Delsarte–Yudin bounds for 20 axes on ℝP⁹ with the inverse-cube repulsion 1/r³

N = 20 undirected axes in ℝ¹⁰ act as classical particles. Two at an angle θ have the distance r = sin θ. The energy E sums 1/r³ over all 190 pairs, and E₀ is its minimum.

Bounds are rounded outwards (lower ones down, upper ones up). Gaps come from the printed bounds.

With t = cos²θ, a pair has f(t) = 1/(1 − t)^(3/2). The zonal polynomials of ℝP⁹ are P₁ = (10t − 1)/9, P₂ = (56t² − 24t + 1)/33, P₃ = (1344t³ − 1120t² + 210t − 5)/429, P₄ = (8448t⁴ − 10752t³ + 4032t² − 448t + 7)/1287, … By the addition theorem, each structure factor S_k = 1 + (1/10) Σ_pairs P_k(t) is a sum of squares. For h = Σ c_k P_k,
E = 200 c₀ − 10 h(1) + Σ_pairs (f − h) + 10 Σ_(k≥1) c_k S_k,
so E₀ ≥ 200 c₀ − 10 h(1) if h ≤ f and c₁, c₂, … ≥ 0.

Where should h touch f? The uniform moments are ⟨t^j⟩ = 1/10, 1/40, … If S₁ to S_m vanished, a particle's 19 partners would have Σ t^j = 20⟨t^j⟩ − 1 = 1, −1/2, … up to j = m. Rule m, the Gauss or Radau quadrature for these sums, puts w partners at each root t of a polynomial. As f's derivatives are nonnegative, its Hermite interpolant there is an h ≤ f. Each has c_k ≥ 0, and proves E₀ ≥ 10 Σ w f. The last column is the rule's own 1 + Σ w P_(m+1)(t), which no real configuration can make negative. All entries are calculated from the unrounded t and w.
m | polynomial | t (w) | f(t) | lower bound | S_(m+1)
1 | 19t − 1 | 1/19 (19) | 1.084 | 206.0512 | 0.94
At m = 2, the rule has a root outside (0, 1). Rule 1 has S₃ = 1.1, S₄ = 0.90, S₅ = 1.1, S₆ = 0.97, S₇ = 1.0, and nothing negative up to k = 12, so by duality those degrees add nothing.

The tangent at t = 0.05 is, to 6 decimals,
h = 1.079977 + 1.705227(t − 0.05)
= 0.994716 + 1.705227t
= 1.165239 + 1.534704 P₁.
Here f − h = (t − 0.05)² f⁽²⁾(ξ)/2 ≥ 0, h(1) = 2.699943 and E₀ ≥ 206.048.

The best of 1000 numerical descents has, numerically, the same distances around every particle. Its pairs lie at t = 0 (×10), 1/18 (×180), where f = 1.000, 1.090. Its verified energy gives 206.0512 ≤ E₀ ≤ 206.1137. Random positions average 235.93, so the correlation energy (the amount that the upper bound saves) is 29.82. Relative to the correlation energy, the gap is 0.21% at degree 1.

Of the remaining gap of 0.0625, Σ (f − h) supplies over 99.9% (all shares are uncertified, and from unrounded values). Here the trial's pairs are assigned to the relaxed optimum's nearest shell in t:
r | partners, relaxed | partners, trial | share of gap
0.973 | 19.0 | 19 | over 99.9%
The S_k supply under 0.1%. Forbidding P_k at degree 1 adds the last column to the relative gap. A 0 means zero within the solvers' tolerance.
k | c_k | relaxed S_k | trial S_k | share of gap | loss
1 | 1.55 | 0 | 0 | 0% | 54%

No slack term can exceed the gap, so a ground state has every r ≥ 0.89 (by interval bounds on the last f − h; the trial's least is 0.972) and S₁ ≤ 0.0625/(10c₁) ≤ 0.0041.